Heat-bath dynamics of the paths of a 3-state Markov chain

A doubly infinite sequence of the letters a, b, c is a stationary Markov chain, whose transition matrix is [[4,1,0], [2,2,1], [1,2,2]]/5. At rate 1 each site is redrawn given all the others. Bound the generator's gap Δ in equilibrium.

All bounds are rounded outwards (lower ones down, upper ones up). The percentage width comes from the printed bounds, as does the percentage after “at least”, which is rounded down.

Minus the generator is H = Σhᵢ, with projectors hᵢ = 1 − (conditional average over site i). In each context, with a dot for that site, the odds of a:b:c are
8:1:0 in a·a
2:1:0 in a·b
8:4:1 in b·a
1:2:1 in b·b
0:1:1 in b·c
2:2:1 in c·a
1:4:4 in c·b
0:1:2 in c·c
Elsewhere its value is forced.
The moves connect all fillings of 2 or more sites, so only constants are invariant.

Path coupling gives Δ ≥ κ if a one-site difference between two copies always heals faster, by κ, than it spreads. The same update rule extends to forbidden configurations, so the copies may pass through those. The difference heals at rate 1, and spreads at the total variation by which it shifts a neighbour's law. When the site beyond is a, b, c, that is:
difference | left | right | worst total
a/b | 2/9, 19/52, 13/45 | 32/117, 5/12, 1/2 | 45/52
a/c | 8/9, 8/13, 7/15 | 22/45, 5/9, 2/3 | 14/9
b/c | 2/3, 1/4, 2/9 | 14/65, 7/36, 1/6 | 172/195
So κ = 1 − 14/9 = −5/9, which fails.

H² is H plus anticommutators, and only nearby ones can be negative. They obey {hᵢ,hⱼ} ≥ −c(hᵢ + hⱼ), with c the largest canonical correlation below 1 between the two sites, given the rest. The leading cases, one for each nonzero value:
context | joint weights | c²
a··a | [[64,8,0], [8,4,1], [0,0,0]] | 0.112
a··b | [[8,4,0], [1,2,1], [0,0,0]] | 7/27
a··c | [[0,2,0], [0,1,1], [0,0,0]] | 2²/(2·2·3·1) = 1/3
b··a | [[16,2,0], [8,4,1], [2,2,1]] | 6084x² − 1139x + 5 = 0, x = 0.183
b··b | [[8,4,0], [4,8,4], [1,4,4]] | 11232x² − 3228x + 25 = 0, x = 0.279
b··c | [[0,1,0], [0,2,2], [0,1,2]] | 1/6
c··a | [[8,1,0], [8,4,1], [4,4,2]] | 78975x² − 13233x + 50 = 0, x = 0.164
c··b | [[2,1,0], [2,4,2], [1,4,4]] | 2916x² − 657x + 5 = 0, x = 0.217
c··c | [[0,1,0], [0,4,4], [0,4,8]] | 5/54
So c ≤ 0.578: H² ≥ (1 − 2c)H has coefficient −0.156 and fails.

The transfer matrix on a, b, c is [[4,1,0], [2,2,1], [1,2,2]]/5. From (x − 1)(25x² − 15x + 1) = 0 its top eigenvalue is 1, with left vector (7, 3, 1) and right (1, 1, 1). So P(aa) = 28/55, P(ab) = 7/55, P(ba) = 6/55, P(bb) = 6/55, P(bc) = 3/55, P(ca) = 1/55, P(cb) = 2/55, P(cc) = 2/55.

Upper bounds. A test function Σₓe^(ikx)uₓ gives Δ ≤ f/S, its Dirichlet form over its variance, per site. Below, [w] is 1 where the string w occurs and 0 elsewhere. For u = [a] − [c] at k = 0, f sums probability × rate × |change|² over one direction of each move that contributes: a(b→a)a 14/275 × 8/9 × 1; a(b→a)b 14/275 × 2/3 × 1; b(b→a)a 12/275 × 8/13 × 1; b(b→a)b 12/275 × 1/4 × 1; b(c→a)a 3/275 × 8/13 × 4; b(c→a)b 6/275 × 1/4 × 4; b(c→b)a 3/275 × 4/13 × 1; b(c→b)b 6/275 × 1/2 × 1; b(c→b)c 6/275 × 1/2 × 1; c(b→a)a 4/275 × 2/5 × 1; c(b→a)b 4/275 × 1/9 × 1; c(c→a)a 2/275 × 2/5 × 4; c(c→a)b 4/275 × 1/9 × 4; c(c→b)a 2/275 × 2/5 × 1; c(c→b)b 4/275 × 4/9 × 1; c(c→b)c 4/275 × 1/3 × 1. S is the Fourier sum of the covariances at all distances, and both come from unrounded values. The best few distinct bounds from each length of string, with k the best multiple of π/2 or π/3 for each u:
u | mean | covariance at distance 0, 1, … | k | S | f | Δ ≤
[a] | 7/11 | 28/121, 63/605, 161/3025 | 0 | 882/1331 | 0.141 | 0.213
[c] | 1/11 | 10/121, 17/605, 41/3025 | 0 | 260/1331 | 0.0561 | 0.288
[a] − [b] | 4/11 | 94/121, 151/605, 359/3025 | 0 | 2356/1331 | 0.554 | 0.313
[a] − [c] | 6/11 | 52/121, 139/605, 73/605 | 0 | 1858/1331 | 0.231 | 0.166
[aa] | 28/55 | 756/3025, 448/3025, 0.0666 | 0 | 0.822 | 0.257 | 0.313
[cc] | 2/55 | 106/3025, 8/605, 68/15125 | 0 | 0.07952 | 547/12375 | 0.556
[aaa] | 112/275 | 0.241, 0.160, 0.0948 | 0 | 0.9275 | 0.3814 | 0.412
[bcc] | 6/275 | 0.0213, −36/75625, −36/75625 | 0 | 0.02053 | 359/20625 | 0.848
Optimizing u on 2, 3, 4, 5, 6 sites (5, 13, 34, 89, 233 parameters, 0.3 s) gives Δ ≤ 0.164, 0.1600, 0.1592, 0.1590, 0.1589 at k = 0.

Lower bounds. Let εₘ be the least nonzero level of m consecutive terms with the worst fixed boundary. Terms more than 1 apart commute, so their products are ≥ 0, and ‖h‖ ≤ 1. Squaring the block and adding its translates, as Knabe did, then gives Δ ≥ (mεₘ − 1)/(m − 1). Gosset and Mozgunov's weights j(m + 1 − j) on the terms give (28/27)(ε₆ − 3/28) at m = 6. A semidefinite program also finds a γ for which H² − γH splits into positive m-term pieces and positive distant products, so Δ ≥ γ.
m | largest matrix | εₘ ≥ | that boundary | Knabe | Gosset–Mozgunov | unknowns in the program | γ | seconds
2 | 8 | 0.4226 | a…c | none | none | 16 | 0.0654 | 0.04
3 | 21 | 0.3145 | b…b | none | 0.0201 | 155 | 0.127 | 0.08
4 | 55 | 0.2508 | b…b | 0.00106 | 0.0604 | 1180 | 0.144 | 1
5 | 144 | 0.2174 | b…c | 0.0217 | 0.0815 | 8394 | 0.1529 | 103
6 | 377 | 0.1951 | b…c | 0.0341 | 0.0912 | – | not run | 0.4

So 0.1529 ≤ Δ ≤ 0.1589, a width of 3.8% of the upper bound. The level ε₆ exceeds Δ by at least 22%.